An atom without the Pauli principle: 13 bosons around a charge 26

In atomic units and in the continuum, 13 bosons of unit mass around a fixed charge 26 have H = Σ (pᵢ²/2 − 26/rᵢ) + Σ 1/rᵢⱼ, with 78 pairs. Bound the lowest energy E.

Final and intermediate bounds are rounded outwards (lower ones down, upper ones up). Gaps and percentages come from the printed numbers.

1. No repulsion. All 13 can be in 1s, so E ≥ −13·26²/2 = −4394.

2. Pair projections. Let Pᵢ project particle i on e^(−26r), outside which its energy is at least −169/2. Two particles in e^(−26r) have ⟨r₁₂⟩ = 35/416, so by Cauchy–Schwarz 1/rᵢⱼ ≥ (416/35)PᵢPⱼ. With n = Σ Pᵢ,
H ≥ −2197/2 − 507n/2 + (208/35)n(n − 1).
Raising n lowers this while n < 1365/64, so the worst n is 13: E ≥ −2197/2 − 6591/2 + 32448/35 = −121342/35 ≥ −3467.

3. Hulthén screening. With v = δ/(e^(δr) − 1), 13 bosons in the potential −26v have at least S = −(13/2)(26 − δ/2)² = −4394 + 169δ − 13δ²/8. A cloud with potential Q(1/r − v) turns p²/2 − 26/r into Q/26 of the screened operator plus 1 − Q/26 of the bare one, and each is filled separately. The kernel w = 1/r − v has a positive Fourier transform (Mathieu's inequality), and w(0) = δ/2. So the w-energy of 13 unit charges and a central −Q, self-energies included, isn't negative: Σ 1/rᵢⱼ ≥ QΣ w(rᵢ) − (13 + Q²)δ/4. The rows show the best Q from a scan of integers, and a few others.
Q = 6: E ≥ (3/13)S − (10/13)·4394 − (13/4 + 36/4)δ ≥ −4394 + 26.75δ − 0.375δ², at least −3917 for δ = 36.
Q = 9: E ≥ (9/26)S − (17/26)·4394 − (13/4 + 81/4)δ ≥ −4394 + 35δ − 0.5625δ², at least −3850 for δ = 31.
Q = 13: E ≥ (1/2)S − (1/2)·4394 − (13/4 + 169/4)δ ≥ −4394 + 39δ − 0.8125δ², at least −3926 for δ = 24.

4. Onsager's inequality with a fitted potential. The kernel (1 − e^(−μr))/r < 1/r is positive definite, and completing its square about a potential u(r)/r with u(0) = 0 gives Σ 1/rᵢⱼ ≥ Σ u(rᵢ)/rᵢ − ½∫(u′² + u″²/μ²)dr − 13μ/2. Choose a positive orbital φ with the cusp 26, and read off the Φ = u/r that makes it the ground state of p²/2 − 26/r + Φ. The rows are at and near φ's optimized power.
For φ = y^0.3·e^(−21.5r) with y = 1/(1 + 15r), the level is −231.125 and Φ = 164.25y + 43.875y². Then u′ = 120.375y² + 87.75y³, u″ = −15(240.75y³ + 263.25y⁴) and dr = −dy/(15y²), so
∫u′² = (120.375²/3 + 120.375·43.875 + 0.8·43.875²)/15 ≤ 776.8, ∫u″² = 15·(0.8·120.375² + 4·120.375·43.875 + 36·43.875²/7) ≤ 639300,
and μ = 50 gives E ≥ −13·231.125 − 776.8/2 − 639300/(2·50²) − 325 ≥ −3846.
For φ = y^0.7·e^(−19.7r) with y = 1/(1 + 9r), the level is −194.045 and Φ = 180.81y + 48.195y². Then u′ = 132.615y² + 96.39y³, u″ = −9(265.23y³ + 289.17y⁴) and dr = −dy/(9y²), so
∫u′² = (132.615²/3 + 132.615·48.195 + 0.8·48.195²)/9 ≤ 1568, ∫u″² = 9·(0.8·132.615² + 4·132.615·48.195 + 36·48.195²/7) ≤ 464300,
and μ = 40 gives E ≥ −13·194.045 − 1568/2 − 464300/(2·40²) − 260 ≥ −3712.
For φ = y·e^(−19r) with y = 1/(1 + 7r), the level is −180.5 and Φ = 182y + 49y². Then u′ = 133y² + 98y³, u″ = −7(266y³ + 294y⁴) and dr = −dy/(7y²), so
∫u′² = (133²/3 + 133·49 + 0.8·49²)/7 ≤ 2048, ∫u″² = 7·(0.8·133² + 4·133·49 + 36·49²/7) ≤ 368000,
and μ = 40 gives E ≥ −13·180.5 − 2048/2 − 368000/(2·40²) − 260 ≥ −3746.

5. A trial state. All 13 in e^(−ζr), where ⟨1/r₁₂⟩ = 5ζ/8, have ⟨H⟩ = 13ζ²/2 − 338ζ + 195ζ/4. At ζ = 89/4, E ≤ −13·(89/4)²/2 = −102973/32 ≤ −3217.

Result: −3467 ≤ E ≤ −3217. Relative to the trial energy's rise above step 1, 1177, the gaps are 21.2% (pair projections), 53.8% (Onsager, Hulthén cloud) and 42.1% (Onsager, fitted orbital). The best product state has −3231 (uncertified), 236 above the lower bound and 14 below the upper. For the power 0.7, the terms in μ come to about 405, or 81.8% of that bound's gap of 495.

Second case. 13 bosons of unit mass around a fixed charge 39 have H = Σ (pᵢ²/2 − 39/rᵢ) + Σ 1/rᵢⱼ, with 78 pairs.

1. No repulsion. All 13 can be in 1s, so E ≥ −13·39²/2 = −19773/2 ≥ −9887.

2. Pair projections. Let Pᵢ project particle i on e^(−39r), outside which its energy is at least −1521/8. Two particles in e^(−39r) have ⟨r₁₂⟩ = 35/624, so by Cauchy–Schwarz 1/rᵢⱼ ≥ (624/35)PᵢPⱼ. With n = Σ Pᵢ,
H ≥ −19773/8 − 4563n/8 + (312/35)n(n − 1).
Raising n lowers this while n < 4095/128, so the worst n is 13: E ≥ −19773/8 − 59319/8 + 48672/35 = −594711/70 ≥ −8496.

3. Onsager's inequality with a fitted potential. The kernel (1 − e^(−μr))/r < 1/r is positive definite, and completing its square about a potential u(r)/r with u(0) = 0 gives Σ 1/rᵢⱼ ≥ Σ u(rᵢ)/rᵢ − ½∫(u′² + u″²/μ²)dr − 13μ/2.
For φ = y^0.2·e^(−34.4r) with y = 1/(1 + 23r), the level is −591.68 and Φ = 264.04y + 63.48y². Then u′ = 200.56y² + 126.96y³, u″ = −23(401.12y³ + 380.88y⁴) and dr = −dy/(23y²), so
∫u′² = (200.56²/3 + 200.56·63.48 + 0.8·63.48²)/23 ≤ 1277, ∫u″² = 23·(0.8·200.56² + 4·200.56·63.48 + 36·63.48²/7) ≤ 2389000,
and μ = 70 gives E ≥ −13·591.68 − 1277/2 − 2389000/(2·70²) − 455 ≥ −9030.
For φ = y^0.43·e^(−32.98r) with y = 1/(1 + 14r), the level is −543.8402 and Φ = 282.8196y + 60.2602y². Then u′ = 222.5594y² + 120.5204y³, u″ = −14(445.1188y³ + 361.5612y⁴) and dr = −dy/(14y²), so
∫u′² = (222.5594²/3 + 222.5594·60.2602 + 0.8·60.2602²)/14 ≤ 2345, ∫u″² = 14·(0.8·222.5594² + 4·222.5594·60.2602 + 36·60.2602²/7) ≤ 1568000,
and μ = 60 gives E ≥ −13·543.8402 − 2345/2 − 1568000/(2·60²) − 390 ≥ −8851.
For φ = y^0.9·e^(−32.25r) with y = 1/(1 + 7.5r), the level is −520.03125 and Φ = 268.3125y + 48.09375y². Then u′ = 220.21875y² + 96.1875y³, u″ = −7.5(440.4375y³ + 288.5625y⁴) and dr = −dy/(7.5y²), so
∫u′² = (220.21875²/3 + 220.21875·48.09375 + 0.8·48.09375²)/7.5 ≤ 3815, ∫u″² = 7.5·(0.8·220.21875² + 4·220.21875·48.09375 + 36·48.09375²/7) ≤ 698000,
and μ = 50 gives E ≥ −13·520.03125 − 3815/2 − 698000/(2·50²) − 325 ≥ −9133.

4. A trial state. All 13 in e^(−ζr), where ⟨1/r₁₂⟩ = 5ζ/8, have ⟨H⟩ = 13ζ²/2 − 507ζ + 195ζ/4. At ζ = 141/4, E ≤ −13·(141/4)²/2 = −258453/32 ≤ −8076.

Result: −8496 ≤ E ≤ −8076. Relative to the trial energy's rise above step 1, 1811, the gaps are 23.2% (pair projections) and 42.8% (Onsager, fitted orbital). The best product state has −8090 (uncertified). For the power 0.43, the terms in μ come to about 608, or 78.5% of that bound's gap of 775.

Third case. 13 bosons of unit mass around a fixed charge 78 have H = Σ (pᵢ²/2 − 78/rᵢ) + Σ 1/rᵢⱼ, with 78 pairs.

1. No repulsion. All 13 can be in 1s, so E ≥ −13·78²/2 = −39546.

2. Pair projections. Let Pᵢ project particle i on e^(−78r), outside which its energy is at least −1521/2. Two particles in e^(−78r) have ⟨r₁₂⟩ = 35/1248, so by Cauchy–Schwarz 1/rᵢⱼ ≥ (1248/35)PᵢPⱼ. With n = Σ Pᵢ,
H ≥ −19773/2 − 4563n/2 + (624/35)n(n − 1).
Raising n lowers this while n < 4095/64, so the worst n is 13: E ≥ −19773/2 − 59319/2 + 97344/35 ≥ −36765.

3. Onsager's inequality with a fitted potential. The kernel (1 − e^(−μr))/r < 1/r is positive definite, and completing its square about a potential u(r)/r with u(0) = 0 gives Σ 1/rᵢⱼ ≥ Σ u(rᵢ)/rᵢ − ½∫(u′² + u″²/μ²)dr − 13μ/2.
For φ = y^0.1·e^(−73.3r) with y = 1/(1 + 47r), the level is −2686.445 and Φ = 565.41y + 121.495y². Then u′ = 443.915y² + 242.99y³, u″ = −47(887.83y³ + 728.97y⁴) and dr = −dy/(47y²), so
∫u′² = (443.915²/3 + 443.915·121.495 + 0.8·121.495²)/47 ≤ 2797, ∫u″² = 47·(0.8·443.915² + 4·443.915·121.495 + 36·121.495²/7) ≤ 21120000,
and μ = 150 gives E ≥ −13·2686.445 − 2797/2 − 21120000/(2·150²) − 975 ≥ −37767.
For φ = y^0.2·e^(−72r) with y = 1/(1 + 30r), the level is −2592 and Φ = 612y + 108y². Then u′ = 504y² + 216y³, u″ = −30(1008y³ + 648y⁴) and dr = −dy/(30y²), so
∫u′² = (504²/3 + 504·108 + 0.8·108²)/30 ≤ 4948, ∫u″² = 30·(0.8·504² + 4·504·108 + 36·108²/7) ≤ 14430000,
and μ = 130 gives E ≥ −13·2592 − 4948/2 − 14430000/(2·130²) − 845 ≥ −37442.
For φ = y^0.4·e^(−71.6r) with y = 1/(1 + 16r), the level is −2563.28 and Φ = 560.64y + 71.68y². Then u′ = 488.96y² + 143.36y³, u″ = −16(977.92y³ + 430.08y⁴) and dr = −dy/(16y²), so
∫u′² = (488.96²/3 + 488.96·71.68 + 0.8·71.68²)/16 ≤ 7429, ∫u″² = 16·(0.8·488.96² + 4·488.96·71.68 + 36·71.68²/7) ≤ 5727000,
and μ = 100 gives E ≥ −13·2563.28 − 7429/2 − 5727000/(2·100²) − 650 ≥ −37974.

4. A trial state. All 13 in e^(−ζr), where ⟨1/r₁₂⟩ = 5ζ/8, have ⟨H⟩ = 13ζ²/2 − 1014ζ + 195ζ/4. At ζ = 297/4, E ≤ −13·(297/4)²/2 ≤ −35834.

Result: −36765 ≤ E ≤ −35834. Relative to the trial energy's rise above step 1, 3712, the gaps are 25.1% (pair projections) and 43.3% (Onsager, fitted orbital). The best product state has −35848 (uncertified). For the power 0.2, the terms in μ come to about 1272, or 79.1% of that bound's gap of 1608.